Temple and Lehmann bounds for the Yukawa (Debye–Hückel) potential in the s wave

In the continuum in three dimensions, H = −½∇² + V(r) in atomic units, with V(r) = −e^(−0.05r)/r. Bound the lowest level E with ℓ = 0, using N-term polynomials in r times r e^(−r) or in r² times r e^(−0.3r²) as reduced radial functions. Errors are relative to the binding energy.

Bounds are rounded outwards (lower ones down, upper ones up). Errors and the gap come from the printed numbers; errors marked "under" are worst cases, rounded up.

Temple's bound, E ≥ ⟨H⟩ − σ²/(ρ − ⟨H⟩) with σ² = ⟨H²⟩ − ⟨H⟩², follows from (H − E)(H − ρ) ≥ 0. It needs a ρ above ⟨H⟩ and no higher than the rest of this sector's spectrum. Interval arithmetic shows V ≥ −1/r. That Coulomb potential, a constant plus ½[−b/r] with b = 2, adds ½[−b²/(2n + 2)²] to that constant for n nodes. It therefore has its second level at ½[−(2/4)²] ≈ −0.1250, so take ρ = −0.125. For reference, node counting gives −0.451816429 < E < −0.451816428. The tables give the N-term Ritz upper bound, that state's variance and Temple bound, and Lehmann's lower bound. Brackets give errors from the middle of the node count's interval.

For u = r e^(−r), Hu/u = 1/r − 0.5 − e^(−0.05r)/r. ⟨1/r⟩ = 1 and ⟨e^(−0.05r)/r⟩ = 1600/1681 ≈ 0.951814396, so ⟨H⟩ ≈ −0.451814396. The square is 1/r² − 1/r + 0.25 − 2e^(−0.05r)/r² + e^(−0.05r)/r + e^(−0.1r)/r², so ⟨H²⟩ ≈ 2.0000000 − 1.0000000 + 0.2500000 − 3.9024390 + 0.9518144 + 1.9047619 ≈ 0.2041373 and σ² ≈ 1.02796×10⁻⁶, from unrounded values. Temple subtracts (1.02796×10⁻⁶)/0.326814 ≈ 3.145×10⁻⁶.
With u normalized and ru added, the matrices of 1, H and H² are S ≈ [[1, 1.5], [1.5, 3]], H ≈ [[−0.451814, −0.678599], [−0.678599, −0.858926]] and G ≈ [[0.204137, 0.306405], [0.306405, 1.16199]]. From the unrounded entries, Ritz's equation is λ² + 0.238094564λ − 0.0965627243 ≈ 0. Lehmann's bound, the best Temple bound in the span, is the root below ρ of det(G − ρH − λ(H − ρS)), here λ² − 2.39072073λ − 1.28430752 ≈ 0.
N | Ritz | its σ² | its Temple bound | Lehmann
1 | −0.45181439 (0.00045%) | 1.03×10⁻⁶ | −0.4518176 (0.00026%) | −0.4518176 (0.00026%)
2 | −0.45181593 (0.00011%) | 2.03×10⁻⁶ | −0.4518222 (0.0013%) | −0.45181720 (0.00017%)
3 | −0.45181642839 (under 2×10⁻⁷%) | 9.70×10⁻¹⁰ | −0.4518164314 (under 8×10⁻⁷%) | −0.4518164289 (under 2×10⁻⁷%)
At N = 3, the Ritz state's innermost 1% of probability carries 80% of σ², and its outermost 1% carries 3%.

For u = r e^(−0.3r²), Hu/u = 0.9 − 0.18r² − e^(−0.05r)/r. ⟨r²⟩ = 5/2 = 2.5 and ⟨e^(−0.05r)/r⟩ ≈ 0.825809, so ⟨H⟩ ≈ −0.375809. The square is 0.81 − 0.324r² + 0.0324r⁴ − 1.8e^(−0.05r)/r + 0.36r e^(−0.05r) + e^(−0.1r)/r², so ⟨H²⟩ ≈ 0.8100 − 0.8100 + 0.3375 − 1.4865 + 0.4815 + 1.1174 ≈ 0.4499 and σ² ≈ 0.3087. Temple subtracts 0.3087/0.2508 ≈ 1.231.
Adding r²u gives S ≈ [[1, 2.5], [2.5, 10.4167]], H ≈ [[−0.375809, −0.96259], [−0.96259, −0.926561]] and G ≈ [[0.44994, 0.620527], [0.620527, 2.99099]]. From the unrounded entries, Ritz's equation is λ² + 0.00678857λ − 0.138809 ≈ 0. Lehmann's is λ² + 0.155880λ − 1.75771 ≈ 0.
N | Ritz | its σ² | its Temple bound | Lehmann
1 | −0.375 (17%) | 0.3087 | −1.61 (256%) | −1.61 (256%)
2 | −0.375 (17%) | 0.301 | −1.58 (250%) | −1.407 (211%)
3 | −0.420 (7.0%) | 0.2823 | −1.377 (205%) | −1.054 (133%)
4 | −0.4215 (6.7%) | 0.2926 | −1.409 (212%) | −1.014 (124%)
6 | −0.43373 (4.0%) | 0.28936 | −1.371 (203%) | −0.887 (96%)
8 | −0.439 (2.8%) | 0.2838 | −1.343 (197%) | −0.821 (82%)
At N = 8 (0.9 s), the Ritz state's innermost 1% of probability carries 82% of σ², and its outermost 1% carries 1%.

With ρ = −0.125, the tables give at best −0.4518164289 ≤ E ≤ −0.45181642839, a gap of 1.1×10⁻⁷%.